The equation of state of the Hubbard model on the square bilayer

Spin-½ electrons move on an infinite two-dimensional lattice with sites A and B in each cell. Each cell's bonds, with the far end's cell offset in brackets, are of two types:
  α: A–A(1,0), B–B(1,0), A–A(0,1), B–B(0,1), with t = 1
  β (between the layers): A–B, with t = 0.7
Each site has five bonds.

  H = −Σ_bonds t T_ij + Σ_sites U d_i,

with T_ij = Σ_σ (c†_iσ c_jσ + h.c.), n_i = n_i↑ + n_i↓ and d_i = n_i↑ n_i↓. Here U = 4. Let e(n) be the ground-state energy per site at n electrons per site. What do bounds on it prove about the chemical potential, the charge gap at n = 1 and phase separation?

Bounds are rounded outwards (lower ones down, upper ones up), and the lines' intercepts down; a tiny safety margin can shift even round values. Percentages come from the printed numbers.

Lower bounds come from Anderson's argument. In a symmetry-averaged state equivalent terms have equal means, so one cell of H − μ Σ n_i has the same mean as any cluster operator h with the same total coefficient for each type of term. That mean is at least the lowest level of h over all particle numbers. All sites are equivalent. The coefficients are optimized on the sites A00 B00 A01 A10, and then on A00 A01 A02 A10 A11 B11 A12 A21, there with T_ij and S_i·S_j allowed on further pairs (S_i the spin at i), in 23 s a point. Sites are named by position, so B10 is site B of cell (1,0). Upper bounds are from mean-field states or strips in matrix-product states of bond dimension up to 64. The gap between the two is given relative to the energy that the upper bound gains over uncorrelated sites, filled at random so as to minimize just the on-site terms.

At n = 1, with sites numbered from 1 as listed, the coefficients on four sites, at μ = 2, round to
  h = −4(T_13 + T_14)/2 − 0.7 T_12 + 8 d_1 − 4 n_1.
With 0, 1, 2, … electrons the lowest levels are about 0.00, −5.53, −8.161, −8.161, −8.161, −8.161, −8.161, −5.53, 0.00. The proved minimum gives e ≥ [−8.1612 + 2 × 2]/2 ≥ −2.081.

The table's other lower bounds, including all those on 8 sites, come from separate certificates that are not shown. Unless stated otherwise, what follows uses the better lower bound in each row. Each certificate holds at every density, as a line of slope μ below e(n).
n | lower bound, 4 sites | lower bound, 8 sites | upper bound | uncorrelated sites | gap | the better bound's line
1/4 | −1.176 | −1.129 | −0.801 | 0 | 41% | −0.434 − 2.781n
1/2 | −2.153 | −1.508 | −1.123 | 0 | 34% | −1.043 − 0.93n
3/4 | −2.362 | −1.599 | −1.100 | 0 | 45% | −1.817 + 0.29n
1 | −2.081 | −1.329 | −0.874 | 0 | 52% | −3.327 + 1.998n
5/4 | −1.362 | −0.599 | −0.100 | 1.000 | 45% | −5.237 + 3.71n
Exactly, e(0) = 0 and e(2) = 4.

Since e is convex, its slopes on either side of n lie between those of any chords to a lower and a higher density. The best chords give:
  n = 1/4: μ ≥ (−1.129 − 0)/0.25 ≥ −4.52 and μ ≤ (−1.123 + 1.129)/0.25 ≤ 0.03
  n = 1/2: μ ≥ (−1.508 + 0.801)/0.25 ≥ −2.83 and μ ≤ (−0.874 + 1.508)/0.5 ≤ 1.27
  n = 3/4: μ ≥ (−1.599 + 0.801)/0.5 ≥ −1.60 and μ ≤ (−0.874 + 1.599)/0.25 ≤ 2.90
  n = 1: μ ≥ (−1.329 + 1.123)/0.5 ≥ −0.42 and μ ≤ (−0.100 + 1.329)/0.25 ≤ 4.92
  n = 5/4: μ ≥ (−0.599 + 0.874)/0.25 ≥ 1.10 and μ ≤ (4 + 0.599)/0.75 ≤ 6.14
The charge gap at n = 1, the jump of the slope, is at most 4.92 + 0.42 = 5.34. Chords cannot show that it is positive.

If two densities coexist, e is linear between them. That rules out these pairs, and any that enclose them:
  0 and 1/2: mixed with weights 1/2 and 1/2, they have energy at least −0.754, but e(1/4) ≤ −0.801;
  1/4 and 5/4: mixed with weights 1/2 and 1/2, they have energy at least −0.864, but e(3/4) ≤ −1.100;
  1 and 2: mixed with weights 3/4 and 1/4, they have energy at least 0.003, but e(5/4) ≤ −0.100.

At a given μ the density minimizes e − μn. A line a + sn and a trial value Φ of e − μn then require a + (s − μ)n ≤ Φ.
  At μ = −1.5 the state with n = 1/4 reaches −0.426, so n ≤ (−0.426 + 1.817)/(0.29 + 1.5) ≤ 0.78.
  At μ = 0 the state with n = 1/2 reaches −1.123, so n ≥ (−1.123 + 0.434)/(−2.781) ≥ 0.24 and n ≤ (−1.123 + 3.327)/1.998 ≤ 1.11.
  At μ = 1 the state with n = 1 reaches −1.874, so n ≥ (−1.874 + 1.043)/(−0.93 − 1) ≥ 0.43 and n ≤ (−1.874 + 5.237)/(3.71 − 1) ≤ 1.25.
  At μ = 2.5 the state with n = 1 reaches −3.374, so n ≥ (−3.374 + 1.817)/(0.29 − 2.5) ≥ 0.70 and n ≤ (−3.374 + 5.237)/(3.71 − 2.5) ≤ 1.54.